Moment hierarchy for the spin-1/2 Heisenberg model on the doubly decorated body-centred cubic lattice, J = (1, 1)

Spins 1/2 sit on the infinite body-centred cubic lattice with two extra sites in a row on every bond. Its 3D cell has nine sites (A, B1 to B8), and B4(−1,−1,−1) is B4 shifted by (−1,−1,−1) cells. Each cell's twelve bonds form two symmetry classes:
class 1, J₁ = 1: A–B1, A–B2, A–B3, A–B4, A–B5, A–B6, A–B7, A–B8 (making eight-arm stars)
class 2, J₂ = 1: B1–B4(−1,−1,−1), B2–B3(1,0,0), B5–B8(0,1,0), B6–B7(0,0,−1) (making dimers)
H = Σ J Sᵢ·Sⱼ counts each bond once, with ħ = 1. Bound the ground-state energy per site, e.

Bounds and proved ranges are rounded outwards (lower ends down, upper ends up), and a tiny safety margin can shift even round values. Gaps and percentages come from the printed numbers.

Let c₁, c₂ be the means of ⟨S·S⟩ over each class. Then e = (8/9)c₁ + (4/9)c₂. Squares give a first bound. Their four-spin terms cancel by S×S = iS, and an unbonded pair is given its extreme S·S.
Let S be A's spin, and L₁ the sum over B1, B2, B3, B4, B5, B6, B7, B8. For U = −5S − 0.5 L₁ + iS×L₁ and V = 2.5 + S·L₁,
  0 ≤ U†·U + V² = 25 + 18S·L₁ + L₁².
On average S·L₁ = 8c₁ and L₁² ≤ 20, so 144c₁ ≥ −45.
Let S be B1's spin, and L₁ the spin of A and L₂ the spin of B4(−1,−1,−1). For U = −1.7 S − 0.3 L₁ − 0.5 L₂ + iS×(0.6 L₁ + L₂) and V = 0.8 + S·(0.6 L₁ + L₂),
  0 ≤ U†·U + V² = 2.8075 + 3.3 S·L₁ + 4.7 S·L₂ + 0.36 L₁² + 1.2 L₁·L₂ + L₂².
On average S·L₁ = c₁, S·L₂ = c₂, L₁² = 0.75, L₁·L₂ ≤ 0.25 and L₂² = 0.75, so 3.3 c₁ + 4.7 c₂ ≥ −4.1275.
Multiplying by 0.004006 and 0.09456 and adding gives e ≥ −0.57057 + R, with the remainder R = −0.00003 c₁ + 0.00002 c₂ (rounded away from zero). Since c₁ ≤ 1/4 and c₂ ≥ −3/4, R ≥ −0.00003. So e ≥ −0.5706.

Any state bounds e from above. These repeat a unit along the given cell vectors, perhaps with commuting or disjoint gates on top, so that interval arithmetic can evaluate them on the infinite lattice.
optimized unit | repeated by | e ≤
18 unentangled spins | (1,1,0) (1,0,1) (0,1,1) | −0.3333
18 spins with 24 commuting gates exp(−iθSᶻSᶻ), one a bond, in local axes | (1,1,0) (1,0,1) (0,1,1) | −0.4671
one 10-site and one 8-site cluster | (1,1,0) (1,0,1) (0,1,1) | −0.4470
one 10-site and one 8-site cluster joined by two 4-site and one 2-site gate | (1,1,0) (1,0,1) (0,1,1) | −0.4751

The matrix ⟨P†Q⟩ over any list of operators is positive semidefinite in every state. A ground state averaged over symmetries keeps its energy, so entries can be equated under translations and 48 point operations, and many vanish or coincide by spin symmetries and time reversal. Optimizing over the remaining entries, or moments, is a semidefinite program, whose dual certificate is verified in interval arithmetic. Lists are centred on A and B1, with 1 included, and reach is the sum of an operator's sites' distances from the centre, in bonds. For example, with A, B1, B2 as sites 0 to 2, the matrix's real part, summed over components, includes
P \ Q | S₀ | S₁ | S₂ | iS₀×S₁ | iS₀×S₂
S₀ | 3/4 | c₁ | c₁ | −c₁ | −c₁
S₁ | c₁ | 3/4 | ⟨S₁·S₂⟩ | c₁ | 0
S₂ | c₁ | ⟨S₁·S₂⟩ | 3/4 | 0 | c₁
iS₀×S₁ | −c₁ | c₁ | 0 | 3/8 − (1/2)c₁ | (1/2)⟨S₁·S₂⟩
iS₀×S₂ | −c₁ | 0 | c₁ | (1/2)⟨S₁·S₂⟩ | 3/8 − (1/2)c₁

rung | operators added (how many at each centre) | moments | e ≥ | relative gap to −0.4751 | uncertified c₁, c₂ | seconds
1 | Sᵢ to reach 1 (9+3) | 6 | −1.0001 | 111% | −0.75, −0.75 | <0.1
2 | Sᵢ to reach 4 (81+39) | 83 | −1.0001 | 111% | −0.75, −0.75 | <0.1
3 | Sᵢ·Sⱼ on bonds to reach 7 (80+38) | 173 | −0.7051 | 48% | −0.47, −0.66 | 0.1
4 | Sᵢ×Sⱼ on bonds to reach 5 (24+24) | 249 | −0.5135 | 8.1% | −0.27, −0.61 | 0.2
5 | rank-2 SᵢSⱼ on bonds to reach 7 (80+38) | 353 | −0.5135 | 8.1% | −0.27, −0.61 | 0.4
6 | products of spins two steps apart to reach 4 (132+132) | 1077 | −0.5046 | 6.2% | −0.25, −0.63 | 2
7 | three-spin products to reach 3 (144+36) | 1327 | −0.5005 | 5.3% | −0.25, −0.62 | 4
8 | Sᵢ to reach 6 (163+181); Sᵢ·Sⱼ on bonds to reach 11 (192+192); Sᵢ×Sⱼ on bonds to reach 11 (192+192); rank-2 SᵢSⱼ on bonds to reach 11 (192+192); three-spin products to reach 5 (144+120) | 3419 | −0.4966 | 4.5% | −0.25, −0.62 | 66
Rank 2 is the symmetric traceless part of the tensor product, and pairs two steps apart get all three products. Three-spin products live on connected triples, as Sᵢ(Sⱼ·Sₖ) and Sᵢ·(Sⱼ×Sₖ). The levels of a two-arm star require c₁ + c₂ ≥ −1, but rungs 1, 2 and 3 have −1.50, −1.50 and −1.13. Rung 4 has −0.88.

Starting from rung 7's −0.5005, each group of operators is either dropped or extended by one shell, and the extensions' gains were used to choose rung 8:
operators | e ≥ if dropped | next reach (how many) | moments | e ≥ if extended
Sᵢ | −0.5028 | 5 (137+95) | 1576 | −0.4996
Sᵢ·Sⱼ on bonds | −0.5007 | 9 (136+94) | 1505 | −0.5004
Sᵢ×Sⱼ on bonds | −0.5031 | 7 (80+38) | 1327 | −0.4987
rank-2 SᵢSⱼ on bonds | −0.5005 | 9 (136+94) | 1854 | −0.5005
products of spins two steps apart | −0.5026 | 6 (300+237) | 2187 | −0.4993
three-spin products | −0.5046 | 5 (144+120) | 1495 | −0.5000
Dropping three-spin products costs most, 0.0041 or 16% of that rung's gap. Of the extensions that were run, that of Sᵢ×Sⱼ on bonds gains most, 0.0018 or 7.1% of that rung's gap. Adding Sᵢ·Sⱼ on bonds gained 0.295 at first, but only 0.0002 of that is lost by dropping them now.

Rung 8 raises the −0.5706 worked out above to −0.4966, with a separate certificate that isn't printed. So −0.4966 ≤ e ≤ −0.4751, which is 0.1418 to 0.1633 below the unentangled state's −0.3333. Quantum Monte Carlo on 576 sites at temperature 1/40 gives an uncertified −0.4845 ± 0.0001, 56% of the way from the lower bound to the upper. Minimizing and maximizing a mean under rung 7 and e ≤ −0.4751 bounds it too.
symmetry-averaged mean | rung 8, uncertified | best trial state | proved range
c₁ | −0.247 | −0.238 | −0.295 to −0.185
c₂ | −0.623 | −0.593 | −0.699 to −0.479
S·S on A–B2(−1,0,0) (2 steps) | 0.171 | not run | 0.101 to 0.227
S·S on A–A(1,0,0) (3 steps) | −0.151 | not run | −0.382 to 0.102
S·S on A–B1(1,0,0) (4 steps) | 0.114 | not run | ≥ −0.127
S·S on A–B1(−1,0,0) (4 steps) | 0.114 | not run | ≥ −0.096

At other values of J₂, rung 7 and a state with commuting gates, its repeating unit and angles chosen afresh for each row, give these bounds, beside the rung's uncertified means:
J₂ | e ≥ | e ≤ | relative gap | c₁ | c₂ | S·S on A–B2(−1,0,0)
0.25 | −0.3169 | −0.3095 | 2.4% | −0.30 | −0.42 | 0.22
0.5 | −0.3702 | −0.3534 | 4.8% | −0.28 | −0.53 | 0.21
0.75 | −0.4328 | −0.4067 | 6.4% | −0.27 | −0.59 | 0.19
1.25 | −0.5709 | −0.5328 | 7.2% | −0.24 | −0.64 | 0.17
1.5 | −0.6430 | −0.6021 | 6.8% | −0.23 | −0.65 | 0.16
2 | −0.7907 | −0.7485 | 5.6% | −0.22 | −0.67 | 0.15